Extinction rate of two strains with mutation

Each site of an infinite chain is empty (0) or holds a particle (of strain A or B). Strings of adjacent sites change as follows:
A → 0 at rate 1
B → 0 at rate 1
A → B at rate 0.5
B → A at rate 1
A0 → AA and 0A → AA at rate 0.25 each
B0 → BB and 0B → BB at rate 0.25 each
Bound the gap α above the empty state: the supremum of the rates at which the mean particle number decays exponentially from every finite start.

Bounds are rounded outwards (lower ones down, upper ones up). Percentages come from the printed bounds.

Let [w] count the occurrences of a pattern w, with * for any site, and let a prime denote the expected rate of change. Empty sites can be eliminated, as in [A0] = [A] − [AA] − [AB]. Then
[A]′ = −[A] + [B] − 0.5[AA] − 0.25[AB] − 0.25[BA]
[B]′ = 0.5[A] − 1.5[B] − 0.25[AB] − 0.25[BA] − 0.5[BB]
[AA]′ = 0.5[A] − 3.5[AA] + 0.75[AB] + 0.75[BA] + 0.5[A*A] − 0.5[AAA] − 0.5[ABA]
[AB]′ = 0.5[AA] − 3.5[AB] + [BB] + 0.5[A*B] − 0.5[AAB] − 0.5[ABB]
[BA]′ = 0.5[AA] − 3.5[BA] + [BB] + 0.5[B*A] − 0.5[BAA] − 0.5[BBA]
[BB]′ = 0.5[B] + 0.25[AB] + 0.25[BA] − 4.5[BB] + 0.5[B*B] − 0.5[BAB] − 0.5[BBB]

Lower bounds. These equations need not close. It is enough to find a combination F, at least a multiple of the particle number, with F′ ≤ −γF in every finite configuration; then α ≥ γ.
- F = [A] + [B] has F′ = −0.5[A] − 0.5[B] − 0.5[AA] − 0.5[AB] − 0.5[BA] − 0.5[BB]. On the configurations A, B, AA, AB, BA, BB, −F′/F is 0.50, 0.50, 0.75, 0.75, 0.75, 0.75. In general −F′ − 0.5F = 0.5[AA] + 0.5[AB] + 0.5[BA] + 0.5[BB] ≥ 0, so α ≥ 0.5.
- F = 15[A] + 15[B] − 4[AA] − 4[AB] − 4[BA] − 4[BB] = 11[A] + 11[B] + 4[0A] + 4[0B] has F′ = −9.5[A] − 9.5[B] + 2.5[AA] + 2.5[AB] + 2.5[BA] + 2.5[BB] − 2[A*A] − 2[A*B] + 2[AAA] + 2[AAB] + 2[ABA] + 2[ABB] − 2[B*A] − 2[B*B] + 2[BAA] + 2[BAB] + 2[BBA] + 2[BBB]. On the configurations A, B, AA, AB, BA, BB, −F′/F is 0.63, 0.63, 0.63, 0.63, 0.63, 0.63. In general −F′ − 0.63F = 0.05[A] + 0.05[B] + 0.02[AA] + 0.02[AB] + 0.02[BA] + 0.02[BB] + 2[A0A] + 2[A0B] + 2[B0A] + 2[B0B] ≥ 0, so α ≥ 0.63.

Upper bounds. Ending the process once its particles span more than 2 sites only speeds the decay. The shapes A, B, AA, AB, BA, BB then have the generator G = [[−2,0.5,0.5,0,0,0], [1,−2.5,0,0,0,0.5], [2,0,−3.5,0.5,0.5,0], [1,1,1,−4,0,0.5], [1,1,1,0,−4,0.5], [0,2,0,1,1,−4.5]]. The vector f = (13, 13, 16, 16, 16, 16) has −Gf = (11.5, 11.5, 14, 14, 14, 14) ≤ 0.885f, so α ≤ 0.885. Widths 1, 2, 3, 5, 7 with f optimized give 1.50, 0.882, 0.720, 0.6485, 0.6398 (the last in 2 s).

An F with F′ ≥ −γF likewise gives α ≤ γ. Linear programs over the patterns up to each length, verified in integers, give:
length | α ≥ | α ≤ | seconds
1 | 0.500 | 1.00 | 0.1
2 | 0.6339 | 0.720 | 0.2
3 | 0.6381 | 0.664 | 0.2
4 | 0.6384 | 0.6466 | 0.6
5 | 0.6385 | 0.6412 | 7

So 0.6385 ≤ α ≤ 0.6398, a width of 0.20% of the upper bound. Counts of single sites reach 78% of the upper bound.